An electron in a nanocrystal of cubic symmetry with 38 facets

In nm, the crystal is cut out by x ≤ 4, x + y + z ≤ 6 and 3x + y + z ≤ 13, with their images under every permutation and sign change of x, y and z. Bound the lowest eigenvalue λ of the continuum −∇² with hard walls, and the confinement energy 38.1λ/m meV for an effective mass of m = 0.067 electron masses.

Bounds are rounded outwards (lower ones down, upper ones up). Gaps, percentages and energies in meV come from the printed bounds.

facet | copies | corners | area | distance from (0, 0, 0) | copies×area/distance
x = 4 | 6 | (4, 0, −1), (4, 1, 0), (4, 0, 1), (4, −1, 0) | 2 | 4 | 3
x + y + z = 6 | 8 | (7/2, 5/2, 0), (5/2, 7/2, 0), (0, 7/2, 5/2), (0, 5/2, 7/2), (5/2, 0, 7/2), (7/2, 0, 5/2) | 69√3/8 | 2√3 | 69/2
3x + y + z = 13 | 24 | (4, 1, 0), (7/2, 5/2, 0), (7/2, 0, 5/2), (4, 0, 1) | 7√11/8 | 13√11/11 | 231/13

The volume is 16 + 138 + 91 = 245, and a ball of that volume has a lower level (Faber–Krahn), so λ ≥ 0.6550. A trial state that is constant on scaled copies of the surface gives λ ≤ π²Σ(area/distance)/(3×volume) ≈ π²×55.269/(3×245.00), at most 0.7422.

The section at height z or −z has the area S = 54 − 8z − 2z² for 0 ≤ z ≤ 1, 166/3 − 32z/3 − 2z²/3 for 1 ≤ z ≤ 5/2, 72 − 24z + 2z² for 5/2 ≤ z ≤ 7/2 and 338 − 156z + 18z² for 7/2 ≤ z ≤ 4. By Faber–Krahn in the plane it costs at least V = (2.4048255…)²π/S, so the lowest level of −f″ + Vf is a lower bound. With each slab's least V, integrate −f″ + Vf = 0.599f downwards from f(4) = 0:

down to z | largest S | V ≥ | −f′/f
3.75 | 6.125 | 2.96 | 4.19
3.5 | 12.50 | 1.45 | 2.17
3.25 | 15.13 | 1.20 | 1.51
3 | 18.00 | 1.00 | 1.17
2.75 | 21.125 | 0.860 | 0.957
2.5 | 24.50 | 0.741 | 0.801
2.25 | 27.96 | 0.649 | 0.678
2 | 31.33 | 0.579 | 0.575
1.75 | 34.63 | 0.524 | 0.487
1.5 | 37.83 | 0.480 | 0.407
1.25 | 40.96 | 0.443 | 0.334
1 | 44.00 | 0.412 | 0.265
0.75 | 46.88 | 0.387 | 0.198
0.5 | 49.50 | 0.367 | 0.133
0.25 | 51.88 | 0.350 | 0.069
0 | 54.00 | 0.336 | 0.0024

With no node and f still growing at the middle, λ ≥ 0.599. Among states even under x → −x, y → −y and z → −z, Liu's Crouzeix–Raviart bound (10296 faces) puts the first two levels above 0.647 and 1.86. Given the second, Lehmann–Goerisch turns each Ritz upper bound into a lower one, here with polynomials on 102 tetrahedra:

degree | functions | lower | upper | gap/upper | time
2 | 157 | 0.6769 | 0.6835 | 0.97% | 30 ms
3 | 504 | 0.67911 | 0.67959 | 0.071% | 60 ms
4 | 1166 | 0.67926 | 0.67941 | 0.022% | 0.1 s
6 | 3843 | 0.679318 | 0.679343 | 0.0037% | 0.7 s

With 0.679318 ≤ λ ≤ 0.679343, the energy is 386.298 to 386.313 meV, of which Faber–Krahn proves 96% and the slices 88%. The lowest level that is odd under x → −x lies in [1.38150, 1.38194], by the same method, so it is 399.28 to 399.56 meV higher.